Moment hierarchy for the spin-1/2 XXZ model in a field on a six-coordinated tetragonal net, J = (1, 1), Δ = 1.5, h = 5

Spins 1/2 with Pauli matrices X, Y, Z sit on an infinite six-coordinated tetragonal net. Its 3D cell has four sites (A1 to A4), and A2(−1,1,0) is A2 shifted by (−1,1,0) cells. Each cell's twelve bonds form two symmetry classes:
class 1, J₁ = 1: A1–A2, A1–A2(−1,1,0), A1–A4(1,0,1), A1–A4(0,−1,1), A2–A3(1,0,0), A2–A3(0,−1,0), A3–A4, A3–A4(1,−1,0) (making separate nets)
class 2, J₂ = 1: A1–A2(0,1,0), A1–A4(0,0,1), A2–A3, A3–A4(0,−1,0) (making chains)
H = Σ J (XᵢXⱼ + YᵢYⱼ + Δ ZᵢZⱼ) − h Σ Zᵢ counts each bond once, with Δ = 1.5 and h = 5. Bound the ground-state energy per site, e.

Bounds and proved ranges are rounded outwards (lower ends down, upper ends up). Gaps and percentages come from the printed numbers.

Let t₁, t₂ be the means of ⟨XX + YY⟩ over each class, z₁, z₂ those of ⟨ZZ⟩ over each class and m that of ⟨Z⟩ over the sites. Then e = 2t₁ + t₂ + 3z₁ + 1.5 z₂ − 5m. Averaged over spin rotations about z, a bond has ⟨XX⟩ = ⟨YY⟩ = t/2. Let each bond take the field (5/6)|J| from each end. One bond splits into blocks with ZZ = −1 and 1, with levels −3.5, 0.5, −1/6, 19/6. Term by term, e ≥ −3 × 3.5 = −10.5000.

Any state bounds e from above. These repeat a unit along the given cell vectors, perhaps with commuting or disjoint gates on top, so that interval arithmetic can evaluate them on the infinite lattice.
optimized unit | repeated by | e ≤
four unentangled spins | (1,0,0) (0,1,0) (0,0,1) | −4.5 + 10⁻⁶
four spins with 12 commuting gates exp(−iθSᶻSᶻ), one a bond, in local axes | (1,0,0) (0,1,0) (0,0,1) | −4.8803
one 16-site cluster | (2,0,0) (1,−2,0) (0,0,1) | −4.7158
one 16-site cluster joined by four 4-site gates | (2,0,0) (1,2,0) (1,0,−1) | −4.8144

The matrix ⟨P†Q⟩ over any list of operators is positive semidefinite in every state. A ground state averaged over symmetries keeps its energy, so entries can be equated under translations and 8 point operations, and many vanish or coincide by spin symmetries and time reversal. Optimizing over the remaining entries, or moments, is a semidefinite program, whose dual certificate is verified in interval arithmetic. The list is centred on A1, with 1 included, and reach is the sum of an operator's sites' distances from the centre, in bonds. For example, with A1, A2, A2(0,1,0), A2(−1,1,0) as sites 0 to 3, the matrix's real part includes
P \ Q | X₀ | X₁ | X₂ | iZ₀Y₂ | iZ₀Y₃
X₀ | 1 | (1/2)t₁ | (1/2)t₂ | (1/2)t₂ | (1/2)t₁
X₁ | (1/2)t₁ | 1 | ⟨X₁X₂⟩ | 0 | 0
X₂ | (1/2)t₂ | ⟨X₁X₂⟩ | 1 | −z₂ | 0
iZ₀Y₂ | (1/2)t₂ | 0 | −z₂ | 1 | ⟨Y₂Y₃⟩
iZ₀Y₃ | (1/2)t₁ | 0 | 0 | ⟨Y₂Y₃⟩ | 1

rung | operators added (how many) | moments | e ≥ | relative gap to −4.8803 | uncertified t₁, t₂, z₁, z₂, m | seconds
1 | X, Y, Z to reach 1 (21); H's own bond strings to reach 1 (18) | 45 | −6.1333 | 26% | −0.86, −0.86, −0.53, −0.53, 0.23 | <0.1
2 | X, Y, Z to reach 2 (87); H's own bond strings to reach 3 (108) | 1165 | −6.0439 | 24% | −0.91, −0.91, −0.49, −0.49, 0.22 | 1
3 | other Pauli strings on bonds to reach 1 (36) | 1276 | −5.2767 | 8.1% | −0.60, −0.60, −0.63, −0.63, 0.12 | 2
4 | X, Y, Z to reach 3 (237); other Pauli strings on bonds to reach 3 (216) | 3229 | −5.0362 | 3.2% | −0.51, −0.50, −0.68, −0.68, 0.09 | 17

Starting from rung 3's −5.2767, each group of operators is either dropped or extended by one shell, and the extensions' gains were used to choose rung 4:
operators | e ≥ if dropped | next reach (how many) | moments | e ≥ if extended
X, Y, Z | −5.9439 | 3 (237) | 2008 | −5.2206
H's own bond strings | −5.3735 | not run | – | –
other Pauli strings on bonds | −6.0439 | 3 (216) | 2353 | −5.0678
Dropping other Pauli strings on bonds costs most, 0.7672 or 194% of that rung's gap. Of the extensions that were run, that of other Pauli strings on bonds gains most, 0.2089 or 53% of that rung's gap.

Rung 4 raises the −10.5000 found by hand to −5.0362, with a separate certificate that isn't printed. So −5.0362 ≤ e ≤ −4.8803, which is 0.3803 to 0.5362 below the unentangled state's −4.5. Diagonalizing 16 sites with periods (2,0,0) (0,2,0) (0,0,1) gives an uncertified −4.9460. Minimizing and maximizing a mean under rung 3 and e ≤ −4.8803 bounds it too.
symmetry-averaged mean | rung 4, uncertified | best trial state | proved range
t₁ | −0.507 | −0.241 | −1.047 to −0.097
t₂ | −0.503 | −0.241 | −1.118 to 0.074
z₁ | −0.682 | −0.924 | not run
z₂ | −0.682 | −0.924 | not run
m | 0.090 | 0.000 | −0.028 to 0.375
XX on A1–A3 (2 steps) | 0.141 | not run | −0.262 to 0.591
XX on A1–A1(1,0,0) (2 steps) | 0.141 | not run | −0.258 to 0.597
XX on A1–A2(−1,0,0) (3 steps) | −0.127 | not run | −0.700 to 0.512
XX on A1–A2(1,1,0) (3 steps) | −0.123 | not run | not run
XX on A1–A1(0,0,1) (4 steps) | 0.105 | not run | not run

At other values of h, rung 3 and a state with commuting gates, its repeating unit and angles chosen afresh for each row, give these bounds, beside some of the rung's uncertified means:
h | e ≥ | e ≤ | relative gap | m | XX on A1–A3
2 | −5.0761 | −4.8803 | 4.0% | 0.03 | 0.13
3 | −5.1147 | −4.8803 | 4.8% | 0.05 | 0.15
4 | −5.1773 | −4.8803 | 6.1% | 0.08 | 0.18
6 | −5.4335 | −4.8803 | 11% | 0.19 | 0.28
7 | −5.6718 | −5.1193 | 11% | 0.28 | 0.34
9 | −6.4296 | −6.0265 | 6.7% | 0.47 | 0.38